⁹⁹Zr in the d5/2–s1/2–d3/2–g7/2 shell model with pairing and quadrupole forces, spin 1/2

⁹⁹Zr is modelled as nine neutrons outside an inert ⁹⁰Zr core, in the finite basis of the orbits 1d5/2, 2s1/2, 1d3/2 and 0g7/2 at ε = 0, 1.2, 2 and 2.2 MeV. They interact only through pairing of time-reversed states, with G = 0.15 MeV (so that a J = 0 pair in one orbit gains (j + ½)G), and the force −0.02 MeV·(r₁r₂/b²)² P₂(cos θ₁₂) between distinct nucleons, for oscillator orbitals of length b. Bound E, the lowest of the 790 levels with spin I = 1/2.

Bounds are rounded outwards (lower ones down, upper ones up). Gaps come from the printed numbers, and each set of other percentages is rounded to sum to 100%, counting any unlisted rest.

Some diagonal elements of the interaction V, in MeV:
s1/2–s1/2, J = 0: −0.15
s1/2–d3/2, J = 1, 2: 0.11, 0.02
s1/2–g7/2, J = 3, 4: 0, 0
d3/2–d3/2, J = 0, 2: −0.42, 0.07
d3/2–g7/2, J = 2…5: −0.09, 0.04, 0.04, 0.05
g7/2–g7/2, J = 0, 2, 4, 6: −0.74, −0.07, 0.05, 0.05
Between J = 0 pairs in d5/2, s1/2, d3/2, g7/2, V ≈ [−0.59, −0.45, −0.41, −0.53; −0.45, −0.15, −0.37, −0.30; −0.41, −0.37, −0.42, −0.56; −0.53, −0.30, −0.56, −0.74].

Average over all determinants of (d5/2)⁶ (s1/2)² (d3/2)¹. Pair counts times means of the unrounded V are 15·(−0.0023) for d5/2–d5/2, 12·0.0560 for d5/2–s1/2, 6·0.0086 for d5/2–d3/2, 1·(−0.1500) for s1/2–s1/2 and 2·0.0560 for s1/2–d3/2. With Σε = 4.4, this centroid, taken without regard to spin, is 5.05.

H is the sum over 36 pairs of V + (ε₁ + ε₂)/8, whose lowest eigenvalues are at least −1.532 (J = 0), −0.118 (J = 2), 0.020 (J = 4) and 0.062 (J = 0). So E ≥ 36·(−1.532) ≥ −55.16. By Sasaki's bound one pair state holds at most (9 − 1)/2 = 4 pairs, so filling the multiplets gives E ≥ 4·(−1.532) + 20·(−0.118) + 12·0.020 ≥ −8.25.

Minimizing ⟨H⟩ over two-body density matrices that obey necessary conditions gives a lower bound. Coupled to good angular momentum, the matrix has 94 entries, with ⟨I²⟩ = 3/4. D, Q and G require ⟨O†O⟩ ≥ 0 for O = aa, a†a† and a†a, and T1 and T2 require ⟨O†O + OO†⟩ ≥ 0 for a†a†a† and a†a†a, in blocks labelled by the rank of O. Where a row's optimum clearly violates a block not yet imposed, one is named.
conditions | blocks, largest size | E ≥ | gap | violated eigenvalue | time
D | 7, 8 | −30.67 | 5153% | G(1): −5.6 | 40 ms
DQ | 14, 8 | −28.84 | 4884% | G(1): −3.5 | 50 ms
DG | 15, 13 | 3.31 | 156% | Q(0): −0.20 | 90 ms
DQG | 22, 13 | 3.43 | 138% | T2(7/2): −0.032 | 90 ms
+T1 | 31, 28 | 3.44 | 137% | T2(7/2): −0.025 | 0.2 s
+T2 | 41, 89 | 3.57 | 118% | – | 2 s
From above, diagonalization (15,666 states, 1 s) gives 4.37. So 3.57 ≤ E ≤ 4.37 MeV, with the lower bound from the +T2 row, whose own certificate isn't printed. Gaps to that upper bound are shares of 0.68 MeV, the trial state's gain below the centroid.

In the trial state, the DQG certificate's squares make up its gap of 0.94 MeV (G 89%, D 8%, Q 3%). Of its 8 G blocks, these matter most. Listed, from unrounded values, are the lowest eigenvalue at the DQ optimum, the MeV lost if the block is dropped, its squares' value in the trial state, and the main transitions in its leading square.
block | eigenvalue | loss | value | transitions
(1) | −3.50 | 0.52 | 0.28 | 52% d5/2→d5/2, 31% g7/2→d5/2, 5% s1/2→s1/2
(3) | −3.50 | 0.48 | 0.18 | 31% d5/2→d5/2, 13% g7/2→d5/2, 11% g7/2→g7/2
(2) | −3.50 | 0.15 | 0.23 | 34% s1/2→d5/2, 27% g7/2→d5/2, 11% d3/2→d5/2
(4) | −2.17 | 0.089 | 0.12 | 54% d3/2→d5/2, 22% g7/2→s1/2, 18% g7/2→d5/2
(5) | −1.80 | 0.0060 | 0.01 | 42% d5/2→d5/2, 27% g7/2→d3/2, 19% d3/2→g7/2

The orbits' occupations (uncertified), and the number of pairs in the fullest J = 0 state:
optimum | d5/2 | s1/2 | d3/2 | g7/2 | pairs
DQ | 3.00 | 1.00 | 2.00 | 3.00 | 22.36
DQG | 5.54 | 1.07 | 0.97 | 1.42 | 1.85
+T1 | 5.56 | 1.10 | 0.95 | 1.39 | 1.85
+T2 | 5.68 | 1.16 | 0.88 | 1.29 | 1.72
diagonalization | 5.82 | 1.00 | 0.91 | 1.27 | 1.37

With ⟨H⟩ ≤ 4.37 added, the last rung proves that the lowest state has, on average, 4.52 to 6.00 nucleons in d5/2, 0.01 to 2.00 in s1/2, 0.00 to 2.47 in d3/2 and 0.10 to 2.91 in g7/2.